The transverse-field Ising model on a gyroelongated triangular cupola, at Γ = 1

With Pauli matrices on 15 sites, H = C − Γ Σ Xᵢ and C = Σ J ZᵢZⱼ over 33 bonds:
J = 2 on 1–2, 1–13, 2–13, 3–4, 3–14, 4–14, 5–6, 5–15, 6–15, 13–14, 13–15, 14–15
J = 1 on 1–6, 1–7, 2–3, 2–9, 3–9, 4–5, 4–11, 5–11, 6–7, 7–8, 7–12, 8–9, 9–10, 10–11, 11–12
J = −1 on 1–8, 2–8, 3–10, 4–10, 5–12, 6–12
Bound the lowest energy E₀.

Bounds are rounded outwards (lower ones down, upper ones up), and the values g(b) are rounded down before they are summed. Errors come from the printed bounds.

C is least, −21, in 12 configurations, such as {1,3,4,5,6,8,10,12,13} down, which frustrates 1–6, 1–13, 2–8, 2–9, 3–4, 4–5, 5–6, 14–15. So −21 − 15×1 = −36 ≤ E₀ ≤ −21. Give each site half of its bonds' energy, of size at most ½Σ|J|. Xᵢ anticommutes with that, so E₀ ≥ −6×√(1² + 2²) − 6×√(1² + 3.5²) − 3×√(1² + 4²) ≥ −47.627. That ignores frustration. Sharing out only 0.15C, and bounding the rest by C's minimum, E₀ ≥ −0.85×21 − 6×√(1² + 0.3²) − 6×√(1² + 0.525²) − 3×√(1² + 0.6²) ≥ −34.390.

No off-diagonal element is positive, so E₀ ≥ min Hψ/ψ over configurations, for any ψ > 0 (Barta). Take ψ = r^(C/2) with r = 0.781. If flipping site i raises C by 2bᵢ, then Hψ/ψ = Σ g(bᵢ) with g(b) = −b/2 − 0.781ᵇ, which is at least −4.139 at b = 8, −3.678 at 7, −2.791 at 5, −2.373 at 4, −1.977 at 3, −1.61 at 2, −1.281 at 1, −1 at 0, −0.781 at −1, −0.64 at −2, −0.6 at −3, −0.688 at −4, −0.942 at −5, −2.143 at −7, −3.225 at −8. The worst configuration at 7 of the 26 values of C:
C | configurations | down spins of the worst | Hψ/ψ
−21 | 12 | {1,3,4,5,6,8,10,12,13} | 7g(4) + 2g(3) + 2g(2) + 4g(1) ≥ −28.909
−19 | 84 | {3,4,5,6,8,10,12,13} | g(8) + 5g(4) + 2g(3) + 2g(2) + 2g(1) + g(0) + 2g(−1) ≥ −28.302
−17 | 228 | {3,4,6,8,10,12,13} | g(8) + g(7) + 2g(4) + 2g(3) + 4g(2) + 2g(0) + 3g(−1) ≥ −27.3
−5 | 2592 | {2,3,4,8,10,12,13} | 4g(4) + g(3) + 2g(2) + 3g(1) + 2g(0) + g(−4) + g(−5) + g(−7) ≥ −24.305
5 | 2208 | {1,3,8,10,12} | 2g(7) + 4g(2) + 2g(0) + g(−1) + g(−3) + 2g(−4) + g(−5) + g(−7) + g(−8) ≥ −24.863
13 | 876 | {1,2,8,10,12} | g(4) + 2g(3) + 2g(2) + 4g(0) + 2g(−5) + 2g(−7) + 2g(−8) ≥ −26.167
33 | 36 | {8,10,12} | 6g(0) + 6g(−7) + 3g(−8) ≥ −28.533
The other 19 values of C give at least −27.513, so Barta's bound is E₀ ≥ −28.909.

The eigenvector certifies −25.38075 ≤ E₀ ≤ −25.38074. It has mean X ≈ 0.57, and weight ≈ 0.20 on the 12 minima of C. Optimized Barta and Rayleigh bounds, with sizes counted after symmetry, and errors from that upper end relative to the 4.38074 that it gains below −21:
  log ψ ∝ C (1 parameter): −28.885 (80%) and −24.779 (14%)
  a weight per bond (7 parameters): −27.046 (38%) and −25.094 (6.5%)
  + ZᵢZⱼ at distance 2 (16 parameters, 0.2 s): −26.412 (24%) and −25.284 (2.2%)
  + all ZᵢZⱼ (22 parameters): −26.292 (21%) and −25.295 (2.0%)
  + any function of each bᵢ (33 parameters, 0.4 s): −25.783 (9.2%) and −25.352 (0.66%)
Minimizing ⟨H⟩ subject only to ⟨O†O⟩ ≥ 0 needs no enumeration. It gives −27.788 (55%; 70 moments) with O spanned by 1 and single Paulis, −27.258 (43%; 218 moments) with bond ZZ too and −25.860 (11%; 1913 moments, 3 s) with all bond strings.

The two simple lower bounds at other fields, each retuned, with wC shared out among the sites and the rest bounded by C's minimum:
Γ | w | anticommutation ≥ | r | Barta ≥ | E₀ ≤
0.25 | 0.05 | −24.36 | 0.651 | −22.32 | −21.27
3 | 0.5 | −61.13 | 0.8818 | −53.06 | −49.67
10 | 1 | −157.07 | 0.955 | −153.22 | −151.60